Classical Heisenberg spins on the spinel cation lattice, with J₁, J₂ and J₄

The infinite spinel cation lattice has sites (1,1,−3), (3,−1,−1) of type A and (0,0,0), (2,2,0), (2,0,2), (0,2,2) of type B, repeated with periods (4,4,0), (4,0,4) and (0,4,4), with metric R² = x² + y² + z². Each site has a classical unit vector S in three dimensions, and H = Σ J Sᵢ·Sⱼ, counting each pair once, with couplings labelled by symmetry class.

class | R² | example | pairs per site
1 | 8 | (0,0,0) to (2,2,0), B–B | 2
2 | 11 | (−3,1,1) to (0,0,0), A–B | 4
4 | 24 | (0,0,0) to (4,−2,2), B–B | 4

Bound the ground-state energy per site, E₀, for (J₁, J₂, J₄) = (−5, 1, 1), (5, 3, 3), (4, 2, −1) and (−12, 9, 11).

Decimal bounds are rounded outwards (lower ones down, upper ones up). Gaps come from the printed bounds.

The Luttinger–Tisza method relaxes |S| = 1 on every site to ⟨|S|²⟩ = 1 on average. The energy is then a quadratic form in Fourier modes, so E₀ ≥ min λ(k), where λ is the lowest eigenvalue of Λ = ½ Σ J e^(ik·r), summed over the separations r from one sublattice to another. Here k·r = ux + vy + wz, and the sublattices are those of (1,1,−3), (3,−1,−1), (0,0,0), (0,2,2), (2,0,2) and (2,2,0). The nonzero upper entries are
Λ₁₃ = (1/2)J₂(e^(i(3u−v−w)) + e^(i(−u+3v−w)) + e^(i(−u−v+3w)))
Λ₁₄ = (1/2)J₂(e^(i(3u+v+w)) + e^(i(−u+v−3w)) + e^(i(−u−3v+w)))
Λ₁₅ = (1/2)J₂(e^(i(u+3v+w)) + e^(i(u−v−3w)) + e^(i(−3u−v+w)))
Λ₁₆ = (1/2)J₂(e^(i(u+v+3w)) + e^(i(u−3v−w)) + e^(i(−3u+v−w)))
Λ₂₃ = (1/2)J₂(e^(i(u+v−3w)) + e^(i(u−3v+w)) + e^(i(−3u+v+w)))
Λ₂₄ = (1/2)J₂(e^(i(u+3v−w)) + e^(i(u−v+3w)) + e^(i(−3u−v−w)))
Λ₂₅ = (1/2)J₂(e^(i(3u+v−w)) + e^(i(−u+v+3w)) + e^(i(−u−3v−w)))
Λ₂₆ = (1/2)J₂(e^(i(3u−v+w)) + e^(i(−u+3v+w)) + e^(i(−u−v−3w)))
Λ₃₄ = J₁ cos(2v+2w) + J₄(cos(4u+2v−2w) + cos(4u−2v+2w))
Λ₃₅ = J₁ cos(2u+2w) + J₄(cos(2u+4v−2w) + cos(2u−4v−2w))
Λ₃₆ = J₁ cos(2u+2v) + J₄(cos(2u−2v+4w) + cos(2u−2v−4w))
Λ₄₅ = J₁ cos(2u−2v) + J₄(cos(2u+2v+4w) + cos(2u+2v−4w))
Λ₄₆ = J₁ cos(2u−2w) + J₄(cos(2u+4v+2w) + cos(2u−4v+2w))
Λ₅₆ = J₁ cos(2v−2w) + J₄(cos(4u+2v+2w) + cos(4u−2v−2w))

Symmetric points of the zone, with some exact eigenvalues, are:
k₁ = (0°, 0°, 0°): −J₁ − 2J₄ (×3), 0, and two more
k₂ = (45°, 0°, 0°): 2J₄ − J₁ (×2), and four more
k₃ = (45°, 22.5°, 0°): J₁ − 2J₄ (×2), and four more
k₄ = (22.5°, 22.5°, 22.5°): −J₁ (×2), and four more

For (−5, 1, 1), in terms of each class's mean C = ⟨Sᵢ·Sⱼ⟩, the energy per site is E = −10C₁ + 4C₂ + 4C₄ ≥ −18. A squared sum of the spins a, b, c, … of a cluster is never negative, and averaging it over the cluster's symmetry images constrains these means. Brackets give the classes of its pairs. Elaborate squares can do better than simple ones, but are listed only where they match the best bound from λ.
On the tetrahedron a (−2,−2,0), b (0,0,0), c (−3,1,1), d (0,2,2) [ab, bd in class 1; ac, bc, cd in 2; ad in 4], ⟨|a − b + c + d|²⟩ = 4 − 4C₁ + 2C₂ + 2C₄, so L₁ = 2 − 2C₁ + C₂ + C₄ ≥ 0. So E + 10 = 4L₁ + 2(1 − C₁) ≥ 0.
In floating point, λ = −10.6847, −7.1401, −7, −10.1478 at the symmetric points. The least found is −10.6847, at k₁. That is weaker than the bound so far. The eigenvector at (0°, 0°, 0°) would need |S|² = (0.4086, 0.4086, 1.2957, 1.2957, 1.2957, 1.2957) on the sublattices.
Lyons and Kaplan fix ⟨|S|²⟩ on each type of site, so a shift of Λ’s diagonal that sums to zero costs unit spins nothing. Adding −4 on A and 2 on B lifts the least λ to −10, at k₁.
Collinear spins at azimuth k·r + φ on the site at r (one φ for each sublattice), with k = (0°, 0°, 0°), φ = (0°, 0°, 180°, 180°, 180°, 180°), all at polar angle 90° (as whenever none is given), have C = (1, −1, 1) and E = −10. So E₀ = −10. Relative to the size of the upper bound, the gaps were 80% (bonds) and 0 (squares).

For (5, 3, 3), E = 10C₁ + 12C₂ + 12C₄ ≥ −34.
On the 5-site cluster a (0,−2,−2), b (3,−1,−1), c (0,0,0), d (2,2,0), e (2,0,2) [ac, cd, ce, de in 1; ab, bc, bd, be in 2; ad, ae in 4], L₂ = ⟨|a + b + c + d + e|²⟩ = 5 + 8C₁ + 8C₂ + 4C₄ ≥ 0.
On the tetrahedron a (−4,2,−2), b (0,0,0), c (−3,1,1), d (−2,4,2) [ac, bc, cd in 2; ab, ad, bd in 4], ⟨|a + b + c + d|²⟩ = 4 + 6C₂ + 6C₄, so L₃ = 2 + 3C₂ + 3C₄ ≥ 0.
On (−4,2,−2), (0,0,0), (−2,4,2) [all pairs in class 4], ⟨|a + b + c|²⟩ = 3 + 6C₄, so L₄ = 1 + 2C₄ ≥ 0. So E + 121/12 = (5/4)L₂ + (2/3)L₃ + (5/2)L₄ ≥ 0.
Here λ = −11, −3.5414, −2.5414, −6.3640 at the symmetric points. The least found is −11.1321, at k = (12.6°, 0°, 0°). That is weaker than the bound so far. The eigenvector there would need |S|² = (0.014, 0.014, 1.493, 1.493, 1.493, 1.493) on the sublattices.
Adding −86/17 on A and 43/17 on B lifts the least λ to −8.7199, at k₁. A grid of N steps along each reciprocal period misses at most B(2π/N)²/8, where B sums bounds on Λ's second derivatives in those phases. With B = 2067/64, the grid N = 8192 (refined only where needed, in interval arithmetic) has the least λ = −8.7198976, and so proves E₀ ≥ −8.7199, in 6 s.
Coplanar spins with k = (0°, −5.8°, 0°), φ = (0°, 0°, −101.8°, 101.8°, −101.8°, 101.8°) have C = (−0.26510, −0.20068, −0.29205) and E ≤ −8.5637. Noncoplanar spins with k = (13.6°, 0°, 0°), φ = (180°, 0°, −90°, −90°, 90°, 90°) and polar angles (162.9°, 162.9°, 78.8°, 78.8°, 78.8°, 78.8°) have C = (−0.212090, −0.203256, −0.346127) and E ≤ −8.7134. So −8.7199 ≤ E₀ ≤ −8.7134. The gaps were 290% (bonds), 16% (squares) and 0.075% (Lyons–Kaplan).

For (4, 2, −1), E = 8C₁ + 8C₂ − 4C₄ ≥ −20.
On the tetrahedron a (3,−1,−1), b (0,0,0), c (2,2,0), d (2,0,2) [bc, bd, cd in 1; ab, ac, ad in 2], ⟨|a + b + c + d|²⟩ = 4 + 6C₁ + 6C₂, so L₅ = 2 + 3C₁ + 3C₂ ≥ 0.
On the sites of L₅, L₆ = ⟨|2a + b + c + d|²⟩ = 7 + 6C₁ + 12C₂ ≥ 0.
On a (0,−2,−2), b (6,−2,0), c (0,0,0), d (2,2,0), e (4,−2,2), f (2,0,2) [ac, be, cd, cf, df, ef in 1; ad, af, bf, ce, de in 4; ae, bd in a further class 6′, with R² = 32; ab, bc in a further class 7, with R² = 40], ⟨|c + d + f − a − b − e|²⟩ = 6 + 4C₁ − 10C₄, so L₇ = 3 + 2C₁ − 5C₄ ≥ 0. So E + 112/15 = (8/5)L₅ + (4/15)L₆ + (4/5)L₇ ≥ 0.
Here λ = −6, −6, −6.6056, −4.2426 at the symmetric points. The least found is −7.2745, at k = (30.2°, 30.2°, 0°). With B = 465/32, the grids N = 8, 64, 8192 have the least λ = −7.1305, −7.2723, −7.27446, and so prove E₀ ≥ −8.26, −7.290, −7.2745, in 5 s. The eigenvector there would need |S|² = (0.38, 0.38, 2.25, 0.37, 0.37, 2.25) on the sublattices.
Adding −34/21 on A and 17/21 on B lifts the least λ to −6.8789, at k₁. With B = 465/32, the grid N = 8192 has the least λ = −6.8789, and so proves E₀ ≥ −6.8790, in 3 s. The eigenvector at (0°, 0°, 0°) would need |S|² = (2.1672, 2.1672, 0.4164, 0.4164, 0.4164, 0.4164) on the sublattices.
Coplanar spins with k = (0°, 30°, −30°), φ = (0°, 0°, 60°, −60°, 180°, 180°) have C = (−1/3, −1/4, 7/24) and E = −35/6. Noncoplanar spins with k = (0°, 45°, −22.5°), φ = (180°, 180°, 112.5°, −112.5°, −22.5°, 22.5°) and polar angles (34.8°, 0°, 115.6°, 115.6°, 115.6°, 115.6°) have C = (−0.08440, −0.47923, 0.45780) and E ≤ −6.3402. Noncoplanar spins, optimized in the 24-site cell with periods (8,0,0), (0,8,0), (4,4,8) (directions not listed), have C = (−0.09687, −0.47228, 0.45156) and E ≤ −6.3594. So −6.8790 ≤ E₀ ≤ −6.3594. The gaps were 214% (bonds), 17% (squares), 14% (Luttinger–Tisza) and 8.2% (Lyons–Kaplan).

For (−12, 9, 11), E = −24C₁ + 36C₂ + 44C₄ ≥ −104.
On the sites of L₃, L₈ = ⟨|a + b + 2c + d|²⟩ = 7 + 12C₂ + 6C₄ ≥ 0.
On the tetrahedron a (−2,−2,0), b (0,0,0), c (2,0,2), d (0,2,2) [ab, bc, bd, cd in 1; ac, ad in 4], L₉ = ⟨|a − 2b + c + d|²⟩ = 7 − 10C₁ + 4C₄ ≥ 0. So E + 608/15 = (164/15)L₃ + (4/15)L₈ + (12/5)L₉ ≥ 0.
Here λ = −26.0244, −36.2354, −34, −28.2942 at the symmetric points. The least found is −36.9257, at k = (40.4°, 0°, 0°). With B = 7017/64, the grids N = 8, 64, 8192 have the least λ = −36.2354, −36.9218, −36.9257, and so prove E₀ ≥ −44.7, −37.06, −36.9258, in 5 s. The eigenvector there would need |S|² = (0.068, 0.068, 1.466, 1.466, 1.466, 1.466) on the sublattices.
Adding −76/7 on A and 38/7 on B lifts the least λ to −32.3639, at k₁. With B = 7017/64, the grid N = 8192 has the least λ = −32.3639, and so proves E₀ ≥ −32.3640, in 10 s.
Coplanar spins with k = (−39.9°, 0°, 0°), φ = (0°, 0°, 180°, 180°, 180°, 180°) have C = (0.451390, −0.346291, −0.194371) and E ≤ −31.8521. Noncoplanar spins with k = (0°, 0°, −46.1°), φ = (180°, 180°, 0°, 0°, 0°, 0°) and polar angles (30.1°, 30.1°, 110.2°, 110.2°, 110.2°, 110.2°) have C = (0.390280, −0.399170, −0.196034) and E ≤ −32.3623. So −32.3640 ≤ E₀ ≤ −32.3623. The gaps were 221% (bonds), 25% (squares), 14% (Luttinger–Tisza) and 0.0053% (Lyons–Kaplan).